Effective mass along ∇x from the ground state's density, in a tetragonal lattice with space group P4₃2₁2

In the infinite continuum, H = −∇² + (∇²√ρ)/√ρ has ground state √ρ, where

ρ = 1 − 0.3 C₁ − 0.4 C₂
C₁ = sin x cos z − sin x sin z + sin y cos z + sin y sin z
C₂ = sin(x + y) cos z + sin(x − y) sin z

The coordinates are the phases of the reciprocal basis vectors, in which ∇² = ∂x² + ∂y² + 0.75∂z². For small k along ∇x the lowest band is φ|k|². Bound φ = m/m*, which is also a mean-field condensate's superfluid fraction at this density.

Bounds are rounded outwards (lower ones down, upper ones up). Percentages come from the printed numbers.

For periodic u, the state √ρ exp(iκ(x + u)) has energy κ²J, where J = ⟨ρ|∇(x + u)|²⟩ is a mean over the cell. The best u is exact to order κ², so φ = min J. Subdividing the cell proves 0.13 ≤ ρ ≤ 1.87, so φ ≥ 0.13. By Cauchy–Schwarz, any conserved current also gives a lower bound. A uniform one gives φ ≥ 1/⟨1/ρ⟩ ≥ 0.77, and straight streamlines (Leggett) the mean of each line's harmonic mean, φ ≥ 0.85. At fixed x, ρ averages to 1, so no u(x) improves on φ ≤ 1.

Any u has a residual r = ∇·ρ∇(x + u), and correcting it would lower J by exactly ⟨r (−∇·ρ∇)⁻¹ r⟩. Replacing ρ there by its extremes puts the minimum between J − R/0.13 and J − R/1.87, where R = ⟨r (−∇²)⁻¹ r⟩. These 16 waves are needed, with −∇²f = tf:

wave | t | mean square
f₁ = cos x cos z − cos x sin z | 1.75 | 1/2
f₂ = cos(x + y) cos z + cos(x − y) sin z | 2.75 | 1/2
f₃ = sin y | 1 | 1/2
f₄ = sin 2x | 4 | 1/2
f₅ = sin x cos 2z | 4 | 1/4
f₆ = sin y sin 2z | 4 | 1/4
f₇ = cos 2x sin y | 5 | 1/4
f₈ = cos x sin 2y | 5 | 1/4
f₉ = cos x sin y cos 2z | 5 | 1/8
f₁₀ = sin 2x sin 2z | 7 | 1/4
f₁₁ = sin 2x cos 2y | 8 | 1/4
f₁₂ = cos 2x sin y sin 2z | 8 | 1/8
f₁₃ = sin 2x cos y cos 2z | 8 | 1/8
f₁₄ = cos x sin 2y sin 2z | 8 | 1/8
f₁₅ = sin x cos 2y cos 2z | 8 | 1/8
f₁₆ = cos 2x sin 2y cos 2z | 11 | 1/8

∇x·∇C₁ = f₁ and ∇x·∇C₂ = f₂. So u = 0 has r = −0.3 f₁ − 0.4 f₂ and R = 0.3²×(1/2)/1.75 + 0.4²×(1/2)/2.75 ≈ 0.05481, giving 0.578 ≤ φ ≤ 0.971, which gains nothing from below. Next vary u in f₁ and f₂.

−∇·(C₁∇f₁) = f₄ + (5/2) f₉ − (7/4) f₁₀
−∇·(C₂∇f₁) = −(3/4) f₆ + f₇ − (7/4) f₁₂ + (7/4) f₁₃
−∇·(C₁∇f₂) = −(1/2) f₃ − (5/4) f₅ + (5/4) f₆ + (3/2) f₇ + (3/2) f₈ − (9/4) f₁₂ + (9/4) f₁₃ + (9/4) f₁₄ + (9/4) f₁₅
−∇·(C₂∇f₂) = (7/4) f₁₀ + 2 f₁₁ + (11/4) f₁₆

With coefficients c₁ and c₂, J = 1 + 0.3 c₁ + 0.4 c₂ + 0.875 c₁² + 1.375 c₂². Near its minimum, u = −0.17 f₁ − 0.15 f₂ has J ≈ 0.9452 and
r = −0.0025 f₁ + 0.0125 f₂ + 0.0225 f₃ − 0.051 f₄ + 0.05625 f₅ − 0.00525 f₆ − 0.1355 f₇ − 0.0675 f₈ − 0.1275 f₉ − 0.01575 f₁₀ − 0.12 f₁₁ + 0.22025 f₁₂ − 0.22025 f₁₃ − 0.10125 f₁₄ − 0.10125 f₁₅ − 0.165 f₁₆.
Then R ≈ 0.004965 (its largest parts being 18% from f₇, 15% from f₁₃ and 15% from f₁₂), so 0.907 ≤ φ ≤ 0.943. The best u has the symmetry of ∇x·∇ρ, and all such waves up to a cutoff give:

symmetrized waves in u | J ≤ | φ ≥ | φ ≤ | width/(1 − φ) | time
7 with t ≤ 2.75 | 0.945 | 0.909 | 0.943 | 56% | 0.9 ms
16 with t ≤ 5 | 0.943 | 0.920 | 0.942 | 36% | 6 ms
37 with t ≤ 9.75 | 0.9402 | 0.9333 | 0.9398 | 11% | 2 ms
84 with t ≤ 16.75 | 0.9392 | 0.9377 | 0.9391 | 2.3% | 10 ms
187 with t ≤ 28.75 | 0.93893 | 0.93868 | 0.93891 | 0.38% | 20 ms
415 with t ≤ 49 | 0.938878 | 0.938848 | 0.938876 | 0.046% | 47 ms

So 1.065103 ≤ m*/m ≤ 1.065136. Second order in ρ − 1 gives 1 − 0.05481, which is provably too high, by about 10% of 1 − φ. Along ∇z, φ lies in [0.9329, 0.9330], so that direction is heavier.

Changing the modulation gives:

ρ | second order | certified φ
1 − 0.15 C₁ − 0.2 C₂ | 0.9863 | [0.9859, 0.9860]
1 − 0.4 C₂ | 0.9709 | [0.9697, 0.9698]
1 − 0.3 C₁ | 0.9743 | [0.9731, 0.9732]